Weighted clusters for the spin-1/2 Heisenberg model on a six-coordinated tetragonal net, J = (1, 1)

Spins 1/2 sit on an infinite six-coordinated tetragonal net. Its 3D cell has four sites (A1 to A4), and A2(0,1,1) is A2 shifted by (0,1,1) cells. Each cell's twelve bonds form two symmetry classes:
class 1, J₁ = 1: A1–A2, A1–A2(0,1,1), A1–A3, A1–A3(1,0,0), A2–A4, A2–A4(1,0,−1), A3–A4, A3–A4(0,1,0) (making a connected net)
class 2, J₂ = 1: A1–A1(0,0,1), A2–A2(0,0,1), A3–A3(0,0,1), A4–A4(0,0,1) (making chains)
H = Σ J Sᵢ·Sⱼ counts each bond once, with ħ = 1. Bound the ground-state energy per site, e.

Bounds are rounded outwards (lower ones down, upper ones up), and a tiny safety margin can shift even round values. Unless stated otherwise, gaps and percentages come from the printed numbers.

Let c₁, c₂ be the means of ⟨S·S⟩ over each class. Then e = 2c₁ + c₂. Adding angular momenta shows 4c₁ + 2c₂ ≥ −2 on a six-arm star (A1, A2, A3, A1(0,0,1), A1(0,0,−1), A3(1,0,0), A2(0,1,1)). Multiplying by 0.5 gives e ≥ −1.0000.

Any state bounds e from above. These repeat a unit along the given cell vectors, perhaps with commuting or disjoint gates on top, so that interval arithmetic can evaluate them on the infinite lattice.
optimized unit | repeated by | e ≤
16 unentangled spins | (1,1,0) (1,−1,−1) (0,0,2) | −0.6035
16 spins with 48 commuting gates exp(−iθSᶻSᶻ), one a bond, in local axes | (1,1,0) (1,−1,−1) (0,0,2) | −0.7382
one 16-site cluster | (1,1,0) (1,−1,0) (0,0,2) | −0.6941
one 16-site cluster joined by four 4-site gates | (1,1,0) (1,−1,−1) (0,0,2) | −0.7360

For Anderson's cluster bound, spread one cell's total couplings, 8 for c₁ and 4 for c₂, over the matching terms in a cluster, to make an operator W. Averaged over its symmetry copies, ⟨W⟩ = 4e in the ground state, so e ≥ λ/4 for its lowest eigenvalue λ. The weights can be tuned, and other terms added with weights that cancel over equivalent places, since neither changes that average. These are six of 48 clusters tried with tuned weights, each the best trade-off of bound and simplicity in its size range, except IV, picked as a weaker contrast:
I, A1 with four of its six neighbours: A1, A1(0,0,−1), A1(0,0,1), A2, A3(1,0,0)
II, A1 with its six neighbours: A1, A1(0,0,1), A1(0,0,−1), A2, A3, A3(1,0,0), A2(0,1,1)
III, A1 with its six neighbours and four further sites: A1, A1(0,0,1), A1(0,0,−1), A2, A3, A3(1,0,0), A2(0,1,1), A4(1,0,0), A4(0,1,0), A4(1,0,−1), A4(0,1,1)
IV, a class-1 square with eight of its 16 neighbours: A1, A2, A4, A3, A1(0,0,−1), A2(0,0,1), A3(0,0,1), A4(0,0,−1), A1(0,0,1), A2(0,0,−1), A3(0,0,−1), A4(0,0,1)
V, a pentagon with eight of its 18 neighbours: A1, A2, A2(0,0,1), A4(1,0,0), A3(1,0,0), A1(0,0,1), A4(1,0,−1), A3(1,0,1), A3(1,0,−1), A1(0,0,−1), A4(1,0,1), A3, A3(1,−1,0)
VI, A1 with its six neighbours and eight further sites: A1, A1(0,0,1), A1(0,0,−1), A2, A3, A3(1,0,0), A2(0,1,1), A4, A4(1,1,0), A1(0,0,2), A1(0,0,−2), A4(1,0,0), A4(0,1,0), A4(1,0,−1), A4(0,1,1)

The table has certified lower bounds on e, with the number of free weights in brackets. The gap is from a row's best bound to the best trial state's energy, relative to that energy's magnitude, 0.7382.
cluster | sites | bonds by class | equal weights | tuned weights | added pair terms | added four-site terms | gap | seconds
I | 5 | 2+2 | −1.1754 | none free | none free | none free | 59% | <0.1
II | 7 | 4+2 | −1.0001 | none free | none free | none free | 35% | <0.1
III | 11 | 8+4 | −1.1171 | −0.9570 (2) | −0.8810 (5) | −0.8787 (11) | 19% | 0.5
IV | 12 | 12+8 | −1.1486 | −1.1222 (2) | −1.1210 (5) | −1.1201 (33) | 52% | 0.9
V | 13 | 12+7 | −1.0006 | −0.9426 (8) | −0.9152 (23) | not run | 24% | 2
VI | 15 | 12+6 | −1.1403 | −0.9550 (4) | −0.8767 (14) | not run | 19% | 12
On VI, tuned weights close 46% of the gap from −1.1403 and added pair terms 19%. The 11 sites of III beat the 12 of IV by 0.2414.

Number the sites of V from 1 to 13. Each row's terms share its weight evenly.
for | terms | equal weight | mean in a ground state of that W | tuned weight
c₁ | 1–2, 3–4 | 4/3 | −0.174 | 2.07
c₁ | 1–5, 4–5 | 4/3 | −0.244 | 2.57
c₁ | 1–12, 4–13 | 4/3 | −0.490 | 1.34
c₁ | 2–7, 3–6 | 4/3 | −0.536 | 1.12
c₁ | 6–8, 7–9 | 4/3 | −0.178 | 0.57
c₁ | 8–11, 9–10 | 4/3 | −0.540 | 0.33
c₂ | 1–6, 4–7 | 8/7 | −0.258 | 1.8
c₂ | 1–10, 4–11 | 8/7 | −0.230 | 1.54
c₂ | 2–3 | 4/7 | −0.301 | 0.13
c₂ | 5–8, 5–9 | 8/7 | −0.341 | 0.53
Equal weights let c₁ be −0.540 on 8–11 but −0.174 on the equivalent 1–2. Tuning gives these two terms the weights 0.17 and 1.0, and both means become −0.308 in a mixture of the tuned W's lowest states. For total Sᶻ = 1/2, 3/2, 5/2, 7/2, 9/2, W's lowest levels are −3.7707, −3.7702, −3.5615, −3.1666, −2.6830, and no other sector goes below the least of them. With these rounded weights, interval Cholesky factorization proves W ≥ −3.7707, so e ≥ −0.9427. The table's −0.9426 comes from a separate certificate, with the weights tuned to seven decimals.

That optimum still tells apart operators that the lattice makes equivalent. Added terms equalize the sets (a), (b) and (c) in turn, each the best of up to four tried, using ten of the 15 further free weights.
set | added terms | mean just before its turn | weight
(a) | S·S on 1–3, 2–4 | 0.088 | −0.734
(a) | S·S on 1–9, 4–8 | 0.132 | −0.392
(a) | S·S on 2–10, 3–11 | 0.147 | −0.328
(a) | S·S on 5–6, 5–7 | 0.120 | 0.459
(a) | S·S on 10–12, 11–13 | 0.238 | 0.995
(b) | S·S on 1–4 | 0.023 | 0.121
(b) | S·S on 1–7, 4–6 | 0.044 | 0.373
(b) | S·S on 2–5, 3–5 | 0.044 | 0.006
(b) | S·S on 2–9, 3–8 | 0.006 | −0.675
(b) | S·S on 6–11, 7–10 | 0.046 | 0.175
(c) | S·S on 1–11, 4–10 | −0.086 | 0.391
(c) | S·S on 2–8, 3–9 | −0.144 | −0.352
(c) | S·S on 6–7 | −0.123 | −0.039
The ten earlier weights are now 2.508, 3.008, 1.948, 0.323, 0.132, 0.081, 1.826, 1.979, −0.013, 0.208. With this rounding, W ≥ −3.6665, so e ≥ −0.9167, a gain of 0.026. With unrounded weights, the three steps bring 79%, 10% and 11% of the gain. The table's −0.9152 comes from a separate certificate, with all 23 free weights tuned to seven decimals.

The best lower bound is the table's entry for VI with added pair terms, whose certificate isn't printed. So −0.8767 ≤ e ≤ −0.7382, which is 0.1347 to 0.2732 below the unentangled state's −0.6035. Diagonalizing 20 sites with periods (1,1,−2) (1,0,1) (0,1,2) gives an uncertified −0.6903, which the upper bound rules out for the infinite lattice.
uncertified mean | optimum of cluster VI | best trial state | difference × coefficient in e
c₁ | −0.2692 | −0.2136 | 0.1112
c₂ | −0.3382 | −0.3109 | 0.0273
The last column adds up to 0.1385, which is cluster VI's gap.

Retuning cluster V, without added terms, at other values of J₂ gives these bounds, beside its uncertified means:
J₂ | e ≥ | c₁ | c₂
0.25 | −0.7867 | −0.39 | −0.03
0.5 | −0.8122 | −0.36 | −0.17
0.75 | −0.8677 | −0.33 | −0.27
1.25 | −1.0295 | −0.29 | −0.37
1.5 | −1.1242 | −0.27 | −0.39
2 | −1.3287 | −0.24 | −0.42
Used as a trial state at another J₂, the original ground state has energy e + (c₂)(J₂ − 1), which can't be below that row's bound. Since e ≤ −0.7382, J₂ = 2 gives c₂ ≥ (−1.3287 + 0.7382)/1 ≥ −0.591 and J₂ = 0.25 gives c₂ ≤ (−0.7867 + 0.7382)/(−0.75) ≤ 0.065.